Bounds on the charge gap of a C₁₂H₁₂ non-Kekulé diradical with one pentagon in the Hubbard model

The molecule is C₁₂H₁₂, with the SMILES [CH2]C(=C)C1=C([CH2])C(=C)C=C1C=C. Its 12 carbons, numbered in that order, have one π orbital each, and the 12 bonds are 1–2–3, 4–5–6, 7–8, 9–10–11–12, 2–4, 4–10, 5–7 and 7–9. The Hamiltonian is H = −t Σ hᵢⱼ + U Σ nᵢ↑nᵢ↓, where hᵢⱼ = Σσ (c†ᵢσ cⱼσ + h.c.) hops along a bond. Here t = 1 and U = 3, so energies are in units of t.

E(N) is the lowest energy of this finite lattice model with N π electrons and any spin. We bound Δ = E(13) + E(11) − 2E(12), the model's ionization energy less its electron affinity.

Bounds are rounded outwards (lower ones down, upper ones up). Differences and percentages come from the printed numbers.

The Hückel levels are −2.4149, −1.6403, −1.4841, −0.9134, −0.6060, 0 (twice), 0.4569, 0.9501, 1.4448, 1.9880 and 2.2188, so 12 free electrons leave an open shell, with two in the two orbitals at 0.

energy | N = 11 | N = 12 | N = 13 | second difference
free electrons | −14.1174 | −14.1174 | −14.1174 | 0.0000
least interaction energy | 0 | 0 | 3 | 3
best determinant found (upper bounds) | −7.559 | −6.638 | −4.748 | 0.969
Lanczos vector (upper bounds) | −8.835 | −7.792 | −5.905 | 0.844

The Lanczos vectors have spins 1/2, 1 and 1/2. To prove Δ > 0, lower bounds on E(11) and E(13) must add up to more than 2×(−7.792) = −15.584. For each N we minimize ⟨H⟩ over moments for which ⟨A†B⟩ is a positive semidefinite matrix and ⟨A†(Σnᵢ − N)⟩ = 0, averaging over the symmetry (1↔3), and verify the dual solution in interval arithmetic. For N = 11 and 13 every multiplet has a member with total Sᶻ = ½, so that is fixed too. Rung 0 draws A and B from 1, cᵢσ, nᵢ, nᵢ↑nᵢ↓, cᵢ↑cᵢ↓ and the spins Sᵢ, and each later rung adds a family, all together with adjoints, spin-rotated images and i ↔ j.

rung | added | most moments | seconds | E(11) ≥ | E(12) ≥ | E(13) ≥ | Δ ≥ | Δ ≤
0 | – | 758 | 2.9 | −14.115 | −14.096 | −11.118 | −9.649 | 13.452
1 | nᵢ↓cᵢ↑ on the 12 atoms | 1092 | 5.4 | −9.830 | −8.821 | −6.891 | −1.137 | 2.902
2 | Sᶻᵢcⱼ↑ + S⁻ᵢcⱼ↓ on the 12 bonds | 2354 | 29 | −9.294 | −8.236 | −6.356 | −0.066 | 1.732
3 | nᵢcⱼ↑ on the 12 bonds | 4271 | 125 | −9.230 | −8.208 | −6.294 | 0.060 | 1.676

Rung 3 is the first to prove Δ > 0. By the last, 12 electrons are favoured over both 11 and 13 for every chemical potential between −7.792 + 9.230 = 1.438 and −6.294 + 7.792 = 1.498. The last brackets on the three energies are 0.395, 0.416 and 0.389 wide, which makes that on Δ 1.616 wide, or 191% of the trial states' |Δ|.

Rung 2 gives these bounds when it is told less about the sector.

rung 2 with | E(11) ≥ | E(12) ≥ | E(13) ≥ | Δ ≥ | Δ ≤
no condition on Sᶻ | −9.334 | −8.236 | −6.388 | −0.138 | 1.732
only ⟨Σnᵢ⟩ = N | −9.334 | −8.236 | −6.388 | −0.138 | 1.732

These are some of the last rung's uncertified moments, with the symmetry-averaged trial states' in brackets.

moment | N = 11 | N = 12 | N = 13
⟨n₁⟩ | 0.936 (0.957) | 0.999 (1.000) | 1.055 (1.042)
⟨n₂⟩ | 0.915 (0.947) | 0.998 (0.999) | 1.074 (1.046)
⟨n₄⟩ | 0.879 (0.826) | 1.015 (1.009) | 1.147 (1.204)
⟨n₅⟩ | 0.919 (0.919) | 0.996 (1.000) | 1.091 (1.087)
⟨n₆⟩ | 0.903 (0.868) | 0.989 (0.987) | 1.067 (1.066)
⟨n₇⟩ | 0.917 (0.929) | 0.997 (1.000) | 1.095 (1.084)
⟨n₈⟩ | 0.903 (0.885) | 0.991 (0.986) | 1.068 (1.061)
Σ⟨nᵢ↑nᵢ↓⟩ | 1.032 (1.175) | 1.336 (1.456) | 2.027 (2.160)

For other values of U rung 2 gives:

U | E(11) | E(12) | E(13) | Δ ≥ | trial Δ | Δ ≤
1 | [−12.032, −11.919] | [−11.693, −11.549] | [−11.059, −10.943] | 0.007 | 0.236 | 0.524
2 | [−10.467, −10.181] | [−9.755, −9.450] | [−8.520, −8.231] | −0.087 | 0.488 | 1.098
4 | [−8.403, −7.804] | [−7.046, −6.514] | [−4.465, −3.885] | 0.160 | 1.339 | 2.403
8 | [−6.376, −5.526] | [−4.262, −3.734] | [1.586, 2.400] | 2.678 | 4.342 | 5.398
16 | [−4.919, −4.020] | [−2.266, −1.945] | [11.068, 11.932] | 10.039 | 11.802 | 12.444